Lower bounds from smaller clusters, for charges (+3, +2, −2, −2) of masses (5, 2, 2, 1) in a plane

Four point charges move in a continuous plane, with H = Σ pᵢ²/2mᵢ + Σᵢ<ⱼ qᵢqⱼ/rᵢⱼ and ħ = 1. Particles 1 to 4 have charges +3, +2, −2, −2 and masses 5, 2, 2, 1. E is the bottom of the spectrum, at zero total momentum. Labels such as 13 name groups of particles. Bound E by splitting H.

Bounds are rounded outwards (lower ones down, upper ones up). Gaps, and percentages of them, come from the printed numbers.

If H is split into pieces, E is at least the sum of their ground energies. An attraction −g/r with kinetic energy νk²/2, where the momentum k is conjugate to the separation, has the ground energy −2g²/ν. An isolated pair has ν = 1/mᵢ + 1/mⱼ:
attracting pairs | g | ν | energy alone
13 | 6 | 0.7 | −720/7
14 | 6 | 1.2 | −60
23 | 4 | 1 | −32
24 | 4 | 1.5 | −64/3

Drop the repulsions (12, 34) and divide each particle's kinetic energy equally among its attractions. Rounded down, the pairs get ν₁₃ = 0.35; ν₁₄ = 0.6; ν₂₃ = 0.5; ν₂₄ = 0.75, so E ≥ −2[36/0.35 + 36/0.6 + 16/0.5 + 16/0.75] ≥ −432.39. Better, particle 1 gives 0.82 to 13 and 0.18 to 14; 2 gives 0.87 to 23 and 0.13 to 24; 3 gives 0.99 to 13 and 0.01 to 23; 4 gives 0.62 to 14 and 0.38 to 24. Then ν₁₃ = 0.659; ν₁₄ = 0.656; ν₂₃ = 0.44; ν₂₄ = 0.445, and E ≥ −2[36/0.659 + 36/0.656 + 16/0.44 + 16/0.445] ≥ −363.65.

At zero total momentum p₁ can be eliminated, and any combination Σcₙpₙ with cⱼ − cᵢ = 1 (and c₁ = 0) is conjugate to the separation of i and j. A semidefinite program picks
k₁₃ = 0.425p₂ + p₃ + 0.232p₄, ν₁₃ = 0.642
k₁₄ = 0.265p₂ + 0.107p₃ + p₄, ν₁₄ = 0.946
k₂₃ = −0.738p₂ + 0.262p₃ − 0.156p₄, ν₂₃ = 0.634
k₂₄ = −0.479p₂ − 0.063p₃ + 0.521p₄, ν₂₄ = 0.749
To three decimals, Σνk² is 0.7p₂² + 0.699p₃² + 1.199p₄² + 0.399p₂·p₃ + 0.4p₂·p₄ + 0.399p₃·p₄, and twice the kinetic energy is 0.7p₂² + 0.7p₃² + 1.2p₄² + 0.4p₂·p₃ + 0.4p₂·p₄ + 0.4p₃·p₄. Unrounded, the latter minus the former is positive semidefinite. So E ≥ −2[36/0.642 + 36/0.946 + 16/0.634 + 16/0.749] ≥ −281.46.

A triple can also keep part of a repulsion. Each takes a positive part of the kinetic form, which fixes its three ν (rounded here, with their shares of the isolated values; the rest of each is spent in triples that lack that pair). Its energy is at least inf (hφ)/φ for its Hamiltonian h and any φ > 0 (Barta). Here log φ is a polynomial of 255 terms in compactified distances, and Bernstein expansions verify the infimum. With optimized shares:
134: potential −3/r₁₃ − 4.2/r₁₄ + 4/r₃₄, with ν₁₃ = 0.3353 (48%), ν₁₄ = 0.6590 (55%), ν₃₄ = 0.4764 (32%). Its pair 13 alone would have −53.68, and the triple is above −58.027.
123: potential −3/r₁₃ − 4/r₂₃ + 4.02/r₁₂, with ν₁₃ = 0.3623 (52%), ν₂₃ = 0.7318 (73%), ν₁₂ = 0.2255 (32%). Its pair 13 alone would have −49.68, and the triple is above −52.989.
124: potential −1.8/r₁₄ − 4/r₂₄ + 1.98/r₁₂, with ν₁₄ = 0.5165 (43%), ν₂₄ = 1.2288 (82%), ν₁₂ = 0.2185 (31%). Its pair 24 alone would have −26.04, and the triple is above −29.207.
No attraction goes to 234. So E ≥ −58.027 − 52.989 − 29.207 ≥ −140.23.

From above, 200 correlated Gaussians give E ≤ −128.95, in ball arithmetic. Relative to that energy:
pieces | E ≥ | gap | seconds
pairs, equal shares | −432.39 | 235% | –
pairs, tuned shares | −363.65 | 182% | –
pairs, mixed momenta | −281.46 | 118% | 0.05
triples | −140.23 | 8.7% | 220
Thus −140.23 ≤ E ≤ −128.95, from the row for triples. Triples close 93% of the gap that pairs leave.

The rest is uncertified. The triples' own trial energies add up to −137.98, so up to about 20% of their gap comes from bounding them, and the rest from the splitting. With the repulsions dropped, the best triples would give about −270. In the Gaussian state the repulsion is 36.0 (12) and 33.8 (34), or 46% of the pairs' gap of 152.51. Each triple's mean in that state exceeds its bound. The last column is the loss, relative to |E|, of the best splitting without that triple and its copies.
triple | mean | excess, over all copies | loss without it
134 | −53.548 | 4.479 | 26%
123 | −49.412 | 3.577 | 24%
124 | −25.992 | 3.215 | 10%

The relaxations' optimal ⟨1/r⟩, beside the Gaussian state's:
pairs | coupling | pairs' optimum | triples' optimum | Gaussians
12 | +6 | dropped | 6.9 | 6.00
13 | −6 | 37.4 | 29 | 32.0
14 | −6 | 25.4 | 13 | 11.3
23 | −4 | 25.2 | 11 | 7.25
24 | −4 | 21.4 | 12 | 9.73
34 | +4 | dropped | 7.5 | 8.46